Klein–Gordon levels of a spinless particle in a charge screened by an exponential cloud, from both sides

In the continuum in three dimensions (ħ = c = 1, unit mass), (E − V)²ψ = (1 − ∇²)ψ with V = −1.2(1/r + 0.01)e^(−0.02r). The less singular solution is taken at r = 0. Bound the lowest positive E for ℓ = 1, ℓ = 2 and ℓ = 3. Errors are relative to the binding energy 1 − E.

Bounds are rounded outwards (lower ones down, upper ones up). Errors come from the printed numbers; those marked "under" are worst cases, rounded up.

In each sector, and for any φ(r), completing a square gives 1 − ∇² ≥ M = 1 + φ′ + (2ℓ + 2)φ/r − φ². A solution needs (E − V)² ≥ M somewhere, and V ≤ 0, so E ≥ inf L with L = V + √M. From above, a trial energy E < 1 is at or above the level once ⟨(E − V)²⟩ ≥ 1 + ⟨p²⟩ in some state, so any reduced radial function u gives E ≤ ⟨V⟩ + √(1 + ⟨p²⟩ − ⟨V²⟩ + ⟨V⟩²). From a simple start, and with coefficients from convex optimization, each step adds the term that does best and can be rounded and proved in interval arithmetic, with near ties going to the shorter formula. A few of the others, picked by rank, are compared with it, using unrounded and uncertified optima. The tables give L at a few radii, the lower bound's error, and the time to round and prove it. Errors are measured from the middle of a validated node count's interval.

Take ℓ = 1. As V ≥ −1.2/r, N = ½ + √(2.25 − 1.44) ≈ 1.40000 gives E ≥ N/√(N² + 1.44) ≥ 0.759 (5.4%).
1. With φ = 0.62/r + 0.639, M = 1.4756/r² + 1.76364/r + 0.591679 and L ≥ 0.7686, tightest at r ≈ 1.4.
2. Adding 1/(10 + r) removes 84% of the error. That gain would be 96% as large with e^(−0.1r) and 54% with e^(−r). With φ = 0.6/r + 0.637 + 0.16/(10 + r), M = 1.44/r² + 1.7836/r + 0.594231 + 0.448/(r(10 + r)) − 0.20384/(10 + r) − 0.1856/(10 + r)² and L ≥ 0.77082, tightest at r ≈ 1.9 and ∞.
3. Adding r/(100 + r²) removes 96% of the error. That gain would be 99.7% as large with r e^(−0.1r) and 53% with 1/√r. With φ = 0.6/r + 0.6365 + 0.146/(10 + r) + 0.11r/(100 + r²), M = 1.44/r² + 1.7822/r + 0.59486775 + 0.4088/(r(10 + r)) − 0.185858/(10 + r) + 0.418/(100 + r²) − 0.14003r/(100 + r²) − 0.167316/(10 + r)² − 0.03212r/((10 + r)(100 + r²)) − 0.2321r²/(100 + r²)² and L ≥ 0.771233, tightest at r ≈ 1.5 and 4.6.
A node count gives 0.77124979 < E < 0.77124981.
step | L(0.4) | L(1.2) | L(2.3) | L(4.1) | L(7) | error | time
1 | 0.7834 | 0.7687 | 0.7699 | 0.7727 | 0.7753 | 1.2% | 60 ms
2 | 0.77227 | 0.77104 | 0.77087 | 0.77158 | 0.77303 | 0.19% | 0.1 s
3 | 0.771364 | 0.771237 | 0.771243 | 0.771236 | 0.771344 | 0.0073% | 0.2 s
u = r² e^(−0.89r) has ⟨p²⟩ = 0.7921, ⟨V⟩ ≈ −0.522007 and ⟨V²⟩ ≈ 0.367541, so the root is about 1.302709 and E ≤ 0.7808 (4.2%). u = r^1.4 e^(−0.651r) has ⟨p²⟩ ≈ 0.9081450000, ⟨V⟩ ≈ −0.5460082361 and ⟨V²⟩ ≈ 0.4711012050, so the root is about 1.3172580571 and E ≤ 0.771249822 (under 0.00002%). The Schrödinger level, near 0.8320 with its rest mass, is too high by about 27%.

Take ℓ = 2. As V ≥ −1.2/r, N = ½ + √(6.25 − 1.44) ≈ 2.69317 gives E ≥ N/√(N² + 1.44) ≥ 0.9134 (16%).
1. With φ = 0.45/r + 0.383, M = 2.0475/r² + 1.9533/r + 0.853311 and L ≥ 0.9234, tightest at r ≈ 5.2.
2. Adding r e^(−0.1r) removes 92% of the error. That gain would be 98% as large with r/(100 + r²). With φ = 0.36/r + 0.379 + 0.00587r e^(−0.1r), M = 1.6704/r² + 2.00112/r + 0.856359 + 0.0368636e^(−0.1r) − 0.00503646r e^(−0.1r) − 0.0000344569r²e^(−0.2r) and L ≥ 0.92523, tightest at r ≈ 3.7 and 9.2.
3. Adding r e^(−0.5r) removes 45% of the error. That gain would be 90% as large with r/√(25 + r²). With φ = 0.33/r + 0.379 + 0.00635r e^(−0.1r) + 0.0093r e^(−0.5r), M = 1.5411/r² + 2.02386/r + 0.856359 + 0.040259e^(−0.1r) − 0.0054483r e^(−0.1r) − 0.0000403225r²e^(−0.2r) + 0.058962e^(−0.5r) − 0.0116994r e^(−0.5r) − 0.00011811r²e^(−0.6r) − 0.00008649r²e^(−r) and L ≥ 0.925298, tightest at r ≈ 7.6.
A node count gives 0.925379834 < E < 0.925379835.
step | L(2) | L(4.5) | L(7.2) | L(11) | L(20) | error | time
1 | 0.9423 | 0.9237 | 0.9242 | 0.9264 | 0.9295 | 2.7% | 40 ms
2 | 0.92737 | 0.92528 | 0.92529 | 0.92530 | 0.92729 | 0.20% | 0.1 s
3 | 0.925400 | 0.925318 | 0.925299 | 0.925412 | 0.92734 | 0.11% | 0.2 s
u = r³ e^(−0.45r) has ⟨p²⟩ = 81/400 = 0.2025, ⟨V⟩ ≈ −0.168050 and ⟨V²⟩ ≈ 0.034716, so the root is about 1.093629 and E ≤ 0.92558 (0.27%). u = r^2.69 e^(−0.406r) has ⟨p²⟩ ≈ 0.2055168678, ⟨V⟩ ≈ −0.1691668611 and ⟨V²⟩ ≈ 0.0361017336, so the root is about 1.0945467377 and E ≤ 0.925379877 (0.000057%).

Take ℓ = 3. As V ≥ −1.2/r, N = ½ + √(12.25 − 1.44) ≈ 3.78786 gives E ≥ N/√(N² + 1.44) ≥ 0.9533 (34%).
1. With φ = 0.6/r + 0.267, M = 3.84/r² + 1.8156/r + 0.928711 and L ≥ 0.9636, tightest at r ≈ 10 and ∞.
2. Adding r e^(−0.05r) removes 95% of the error. That gain would be 99% as large with r/(400 + r²). With φ = 0.365/r + 0.2619 + 0.0041r e^(−0.05r), M = 2.421775/r² + 1.904013/r + 0.93140839 + 0.033907e^(−0.05r) − 0.00235258r e^(−0.05r) − 0.00001681r²e^(−0.1r) and L ≥ 0.965074, tightest at r ≈ 8.2 and 17.
3. Adding r/√(100 + r²) removes 50% of the error. That gain would be 95% as large with e^(−0.5r). With φ = 0.213/r + 0.304 + 0.0045r e^(−0.05r) − 0.0424r/√(100 + r²), φ′ + 8φ/r = 1.491/r² + 2.432/r + 0.000225(180 − r)e^(−0.05r) − 0.1696(225 + 2r²)/(100 + r²)^(3/2) and L ≥ 0.965115, tightest at r ≈ 8.5 and 16.
A node count gives 0.965155452 < E < 0.965155453.
step | L(5) | L(9.2) | L(14) | L(19) | L(30) | error | time
1 | 0.9742 | 0.9638 | 0.9644 | 0.9659 | 0.9682 | 4.5% | 40 ms
2 | 0.96616 | 0.965087 | 0.965108 | 0.965090 | 0.965761 | 0.23% | 0.1 s
3 | 0.965378 | 0.965117 | 0.965123 | 0.965138 | 0.965843 | 0.12% | 0.2 s
u = r⁴ e^(−0.32r) has ⟨p²⟩ = 64/625 = 0.1024, ⟨V⟩ ≈ −0.0841487 and ⟨V²⟩ ≈ 0.0083922, so the root is about 1.0493278 and E ≤ 0.965180 (0.070%). u = r^3.77 e^(−0.3r) has ⟨p²⟩ ≈ 0.101367630, ⟨V⟩ ≈ −0.083643315 and ⟨V²⟩ ≈ 0.008384737, so the root is about 1.048798883 and E ≤ 0.96515557 (0.00034%).

Without the node counts, the best bounds above put the steps from one of these levels to the next between 0.154048 and 0.154147, and between 0.03973 and 0.03986.

Where the rounded working above lands on a short decimal, the bound is taken one unit further out, to allow for the digits not shown.